Casimir bounds for a Heisenberg magnet in a field on an infinite sawtooth chain

Site i has spin sᵢ and spin vector Sᵢ (ħ = 1). H is the sum of h over all shifts of the site numbers by multiples of 2. Enclose the ground-state energy per cell, e₀, for
  (a) h = 2S₁·S₂ + S₁·S₃ + S₂·S₃ − 3(S₁ᶻ + S₂ᶻ), with spin 1/2 on site 1; 1 on site 2
  (b) h = S₁·S₂ + S₁·S₃ + S₂·S₃ − 2(S₁ᶻ + S₂ᶻ), with all spins 1

Bounds are rounded outwards (lower ones down, upper ones up). Percentages come from the rounded numbers as printed.

(a) Giving each term its own lowest eigenvalue, e₀ ≥ −33/4. Larger blocks can do better, and the addition of angular momenta solves some of them. Translates of a term count as the same term.

If the spins of two groups of sites add up to p ≥ q, the scalar product of their spin vectors is at least −q(p + 1). Two groups of sites whose spins add up to p and q have, at total spin S, a scalar product of at least [S(S+1) − p(p+1) − q(q+1)]/2. When a block's field μ equals one of its allowed values of S, S(S+1)/2 − μS is least there. Allowing single bonds to take shares of the field, write h as the sum of the left sides in
  S₃·S₁ ≥ −(1/2)·(3/2) = −3/4
  S₃·S₂ ≥ −(1/2)·2 = −1
  2[S₁·S₂ − (3/2)(S₁ + S₂)ᶻ] ≥ 2[(15/4 − 3/4 − 2)/2 − 9/4] = −7/2
The shared terms add up: −2·(3/2) = −3 for S₁ᶻ, S₂ᶻ. So e₀ ≥ −21/4 = −5.25.

Allowing stars (a site with some of its neighbours), write h as the sum of the left sides in
  (1/2)[S₃·S₂ − (3/2)(S₂ + S₃)ᶻ] ≥ (1/2)[(15/4 − 3/4 − 2)/2 − 9/4] = −7/8
  (3/2)[S₁·S₂ − (3/2)(S₁ + S₂)ᶻ] ≥ (3/2)[(15/4 − 3/4 − 2)/2 − 9/4] = −21/8
  (1/2)S₃·(S₁ + S₂ + S₄ + S₅) ≥ −(1/2)·(1/2)·4 = −1
Here 1/2 + 1/2 = 1 for S₂·S₃; −(1/2)·(3/2) − (3/2)·(3/2) = −3 for S₁ᶻ, S₂ᶻ; 3/2 + 1/2 = 2 for S₁·S₂; (1/2)·2 = 1 for S₁·S₃. So e₀ ≥ −9/2 = −4.5.

Over all pairs of a group with total spin S, Σ Sᵢ·Sⱼ = [S(S+1) − Σ sᵢ(sᵢ+1)]/2. Allowing fully connected groups, write h as the sum of the left sides in
  (2/7)S₁·S₂ ≥ −(2/7)·(1/2)·2 = −2/7
  (4/7)[S₁·S₂ − (3/2)(S₁ + S₂)ᶻ] ≥ (4/7)[(15/4 − 3/4 − 2)/2 − 9/4] = −1
  (2/7)[S₃·(S₂ + S₄) − (5/2)(S₂ + S₃ + S₄)ᶻ] ≥ (2/7)[(35/4 − 3/4 − 6)/2 − 25/4] = −3/2
  (1/7)S₃·(S₁ + S₄ + S₅) ≥ −(1/7)·(1/2)·3 = −3/14
  (5/7)[S₁·S₂ + S₁·S₃ + S₂·S₃ − (S₁ + S₂ + S₃)ᶻ] ≥ (5/7)[(2 − 2·(3/4) − 2)/2 − 1] = −5/4
Here 2/7 + 4/7 + 2/7 + 1/7 + 5/7 = 2 for S₁·S₂; −(4/7)·(3/2) − (2/7)·(5/2) − (5/7)·2 = −3 for S₁ᶻ; −(4/7)·(3/2) − (2/7)·5 − 5/7 = −3 for S₂ᶻ; 2/7 + 5/7 = 1 for S₂·S₃; (1/7)·2 + 5/7 = 1 for S₁·S₃. So e₀ ≥ −17/4 = −4.25.

For an upper bound, take the state, repeated every four sites, with
  S₅ and S₃ + S₆ (spin 3/2) coupled to spin 1 up, with scalar product −5/4 and ⟨S₃ᶻ⟩ = 5/12, ⟨S₅ᶻ⟩ = −1/4, ⟨S₆ᶻ⟩ = 5/6
  S₄ᶻ = 1
In a group of sites at its largest spin p, Sᵢ acts as sᵢ/p times the group's spin, and an inner bond gives sᵢsⱼ. The moments follow from a rule: if spins p and q are coupled to total spin S with Sᶻ = S, the first has the mean z component [S(S+1) + p(p+1) − q(q+1)]/(2S + 2). A bond between separate factors of the state gives ⟨Sᵢᶻ⟩⟨Sⱼᶻ⟩. Two cells give e₀ ≤ [2·(−5/6) + (−1/4)·(5/12) + (5/6)·(5/12) + 2·(5/12) − 5/12 − 1/4 − 3·2]/2 = −1045/288 ≤ −3.6284.

Hence −4.25 ≤ e₀ ≤ −3.6284, a gap of 17% of the trial energy's depth below the spectrum's mean (at 0). A ring of 8 sites gives −3.693 (uncertified).

(b) Term by term, e₀ ≥ −10.

Allowing single bonds to take shares of the field, write h as the sum of the left sides in
  S₃·S₁ ≥ −1·2 = −2
  S₃·S₂ − (S₂ + S₃)ᶻ ≥ (2 − 2·2)/2 − 1 = −2
  S₁·S₂ − (S₁ + S₂)ᶻ ≥ −2
Here −1 − 1 = −2 for S₁ᶻ, S₂ᶻ. So e₀ ≥ −6.

Allowing stars, write h as the sum of the left sides in
  (1/3)[S₃·S₁ − (S₁ + S₃)ᶻ] ≥ (1/3)[(2 − 2·2)/2 − 1] = −2/3
  (1/3)[S₃·S₂ − (S₂ + S₃)ᶻ] ≥ −2/3
  (1/3)[S₁·S₂ − (S₁ + S₂)ᶻ] ≥ −2/3
  (1/3)[S₃·(S₂ + S₄) − 2(S₂ + S₃ + S₄)ᶻ] ≥ (1/3)[(6 − 2 − 6)/2 − 4] = −5/3
  (1/3)S₃·(S₁ + S₂ + S₄ + S₅) ≥ −(1/3)·1·5 = −5/3
Here 1/3 + (1/3)·2 = 1 for S₁·S₃; −(1/3)·2 − 1/3 − 1/3 − (1/3)·2 = −2 for S₁ᶻ; 1/3 + 1/3 + 1/3 = 1 for S₂·S₃, S₁·S₂; −1/3 − 1/3 − (1/3)·4 = −2 for S₂ᶻ. So e₀ ≥ −16/3 ≥ −5.3334.

Allowing fully connected groups, write h as the sum of the left sides in
  −S₂ᶻ ≥ −1
  S₁·S₂ + S₁·S₃ + S₂·S₃ − (S₁ + S₂ + S₃)ᶻ ≥ (2 − 3·2)/2 − 1 = −3
Here −1 − 1 = −2 for S₂ᶻ; −1·2 = −2 for S₁ᶻ. So e₀ ≥ −4.

For an upper bound, take the state, repeated every four sites, with
  S₄ + S₆ + S₇ (spin 3) and S₅ coupled to spin 2 up, with scalar product −4 and ⟨S₄ᶻ⟩ = ⟨S₆ᶻ⟩ = ⟨S₇ᶻ⟩ = 8/9, ⟨S₅ᶻ⟩ = −2/3
Two cells give e₀ ≤ [−4/3 − 4/3 + 1 + (8/9)·(8/9) + (8/9)·(−2/3) − 4/3 − 2·2]/2 = −551/162 ≤ −3.4012.

Hence −4 ≤ e₀ ≤ −3.4012, a gap of 18% of the trial energy's depth below the spectrum's mean (at 0). A ring of 8 sites gives −3.586.